Ising model on the star lattice: how to share the energy among clusters

The infinite star lattice has sites (0,−5), (−5,0), (5,0), (3,1), (1,3), (0,5), repeated with periods (4,4) and (−4,8), with metric R² = x² + xy + y². Each site has a spin σ = ±1, and H = Σ J σᵢσⱼ − Σ h σᵢ, counting each pair once, with couplings labelled by symmetry class.

class | R² | example | pairs per site
1 | 3 | (5,0) to (3,1) | 1
2 | 4 | (3,1) to (1,3) | 1/2
4 | 25 | (5,0) to (0,5) | 1

Bound the ground-state energy per site, E₀, for (J₁, J₂, J₄, h) = (6, 2, −1, 5), (3, 2, −1, 1) and (4, 3, −1, 9).

With spatial averages M = ⟨σ⟩ and C = ⟨σᵢσⱼ⟩, the energy per site is E = J₁C₁ + (1/2)J₂C₂ + J₄C₄ − hM. If a cluster's energy ε averages to E over its symmetry images, then E₀ ≥ min ε. Equal shares divide each coefficient by the number of such terms in the cluster. Optimized shares, from a linear program, move weight between terms that are congruent under the lattice's symmetries. Consistent marginals also allow differences of congruent products that are not in H, which average to zero too. Every bound is checked exactly on all states. The clusters need not be nested, and a site's letter also stands for its value.

sites | cluster | terms in M, C₁, C₂, C₄ | states up to symmetry
4 | a (5,0), b (3,1), c (1,3), d (0,5) | 4, 2, 1, 1 | 10
6 | a (4,−1), b (5,0), c (3,1), d (1,3), e (−1,4), f (0,5) | 6, 6, 1, 2 | 24
7 | a (4,−1), b (9,−1), c (5,0), d (7,0), e (3,1), f (1,3), g (−1,4) | 7, 5, 2, 2 | 72
9 | a (4,−1), b (9,−1), c (5,0), d (7,0), e (3,1), f (8,1), g (1,3), k (−1,4), l (0,5) | 9, 9, 2, 4 | 272
12 | a (5,−5), b (3,−4), c (4,−3), d (4,−1), e (9,−1), f (5,0), g (7,0), k (3,1), l (8,1), m (1,3), o (−1,4), p (0,5) | 12, 12, 3, 6 | 752

The 6-site cluster can be checked by hand. The table below lists its states up to symmetry, with their sums of the terms in M, C₁, C₂, C₄, and their energies.
For (6, 2, −1, 5), equal shares for (M, C₁, C₂, C₄) are (−5/6, 1, 1, −1/2), which gives ε₁ ≥ −14/3. Adding (1/6)(a + b + e + f) − (1/3)(c + d), which averages to 0, gives ε₁′ ≥ −13/3.
For (3, 2, −1, 1), equal shares are (−1/6, 1/2, 1, −1/2), which gives ε₂ ≥ −3. Adding (1/12)(a + b + e + f) − (1/6)(c + d) − (5/18)(ab + ef) + (5/36)(ac + bc + de + df), which averages to 0, gives ε₂′ ≥ −22/9.
For (4, 3, −1, 9), equal shares are (−3/2, 2/3, 3/2, −1/2), which gives ε₃ ≥ −43/6. Adding (5/12)(a + b + e + f) − (5/6)(c + d), which averages to 0, gives ε₃′ ≥ −11/2.

abcdef | sums of its terms | 6ε₁ | 3ε₁′ | 6ε₂ | 9ε₂′ | 6ε₃ | 6ε₃′
++++++ | 6, 6, 1, 2 | 6 | 3 | 12 | 18 | −27 | −27
+++++− | 4, 2, 1, 0 | −2 | −2 | 8 | 13 | −19 | −24
++++−− | 2, 2, 1, −2 | 14 | 5 | 16 | 16 | 5 | −5
+++−++ | 4, 2, −1, 2 | −20 | −8 | −10 | −17 | −43 | −33
+++−+− | 2, 2, −1, 0 | −4 | −1 | −2 | 1 | −19 | −14
+++−−− | 0, 6, −1, −2 | 36 | 18 | 18 | 27 | 21 | 21
++−++− | 2, −2, −1, 0 | −28 | −13 | −14 | −22 | −35 | −30
++−+−− | 0, −2, −1, −2 | −12 | −6 | −6 | −19 | −11 | −11
++−−++ | 2, −2, 1, 2 | −22 | −7 | −8 | −16 | −23 | −3
++−−+− | 0, −2, 1, 0 | −6 | 0 | 0 | 2 | 1 | 16
++−−−− | −2, 2, 1, −2 | 34 | 19 | 20 | 28 | 41 | 51
+−+++− | 2, −2, 1, 2 | −22 | −13 | −8 | −10 | −23 | −33
+−++−+ | 2, −2, 1, −2 | −10 | −7 | 4 | 8 | −11 | −21
+−++−− | 0, −2, 1, 0 | −6 | −6 | 0 | −7 | 1 | −14
+−+−+− | 0, −2, −1, 2 | −24 | −12 | −18 | −22 | −23 | −23
+−+−−+ | 0, −2, −1, −2 | −12 | −6 | −6 | −4 | −11 | −11
+−+−−− | −2, 2, −1, 0 | 16 | 7 | 2 | 4 | 17 | 12
+−−+−− | −2, −2, −1, 0 | −8 | −5 | −10 | −19 | 1 | −4
+−−−+− | −2, −2, 1, 2 | −2 | 1 | −4 | 2 | 13 | 23
+−−−−+ | −2, −2, 1, −2 | 10 | 7 | 8 | 20 | 25 | 35
+−−−−− | −4, 2, 1, 0 | 38 | 20 | 16 | 28 | 53 | 58
−−++−− | −2, −2, 1, 2 | −2 | −5 | −4 | −22 | 13 | −7
−−+−−− | −4, 2, −1, 2 | 20 | 8 | −2 | −11 | 29 | 19
−−−−−− | −6, 6, 1, 2 | 66 | 33 | 24 | 36 | 81 | 81

For (6, 2, −1, 5), take σ = −1 only where x ≡ 3 mod 4 (6-site cell). Its moments (M, C₁, C₂, C₄) are (1/3, −1/3, −1/3, 1/3), so E₀ ≤ −13/3. The table gives a lowest state of each cluster under equal shares, and its lower bounds. Gaps, in brackets, are relative to the ordering energy (a uniformly random configuration’s energy minus this one’s), 13/3. An entry “same” repeats the bound to its left.

sites | lowest state | equal | optimized | marginals
4 | +−+− | −6 (38%) | same | same
6 | ++−++− | −14/3 (7.7%) | −13/3 | same
7 | +++−−++ | −187/35 (23%) | −5 (15%) | −13/3
9 | +++−−+++− | −14/3 (7.7%) | −13/3 | same
12 | ++−+++−−+++− | −14/3 (7.7%) | −13/3 | same

So E₀ = −13/3. On 6 sites equal shares pick ++−++−, which, averaged over the cluster's symmetries, gives ⟨c⟩ = 0 but ⟨a⟩ = 1/2, although these are congruent. On 7 sites optimized shares still allow +++−−++ (2/3) and −−++++− (1/3), which give ⟨cde⟩ = 1/3 but ⟨bcd⟩ = −1.

For (3, 2, −1, 1), take σ = −1 only where 8x + y ≡ 1, 4, 5, 8, 19, 31, 32, 35 mod 36 (18-site cell). Its moments are (1/9, −1/3, −7/9, 5/9), so E₀ ≤ −22/9. Gaps, in brackets, are relative to the ordering energy, 22/9.

sites | lowest state | equal | optimized | marginals
4 | +−+− | −3 (23%) | same | same
6 | +−+−+− | −3 (23%) | −22/9 | same
7 | +++−−++ | −106/35 (24%) | −8/3 (9.1%) | −22/9
9 | ++−+−−++− | −28/9 (27%) | −22/9 | same
12 | +−+−++−−−+−+ | −8/3 (9.1%) | −22/9 | same

So E₀ = −22/9. On 6 sites equal shares pick +−+−+−, which gives ⟨ac⟩ = 0 but ⟨ab⟩ = −1. On 7 sites optimized shares still allow +++−−++ (2/3) and −−++++− (1/3), which give ⟨cf⟩ = 1 but ⟨bc⟩ = −1/3.

For (4, 3, −1, 9), take σ = −1 only at (−1,−3), (4,−3), (7,0), (−4,3), (1,3), (1,8), with periods (8,8), (−8,16) (24-site cell). Its moments are (1/2, 0, 0, 1), so E₀ ≤ −11/2. Gaps, in brackets, are relative to the ordering energy, 11/2.

sites | lowest state | equal | optimized | marginals
4 | ++−+ | −7 (27%) | −35/6 (6.1%) | same
6 | +++−++ | −43/6 (30%) | −11/2 | same
7 | +++−−++ | −501/70 (30%) | −35/6 (6.1%) | −11/2
9 | +++−++−++ | −127/18 (28%) | −11/2 | same
12 | ++−+++−++−++ | −7 (27%) | −11/2 | same

So E₀ = −11/2. On 4 sites equal shares pick ++−+, which gives ⟨b⟩ = 0 but ⟨a⟩ = 1. On 7 sites optimized shares still allow +++−−++ (2/3) and −−++++− (1/3), which give ⟨bce⟩ = −1 but ⟨bde⟩ = 1/3.

The linear programs for the two largest clusters took 0.1 s on 9 sites and 0.3 s on 12 sites.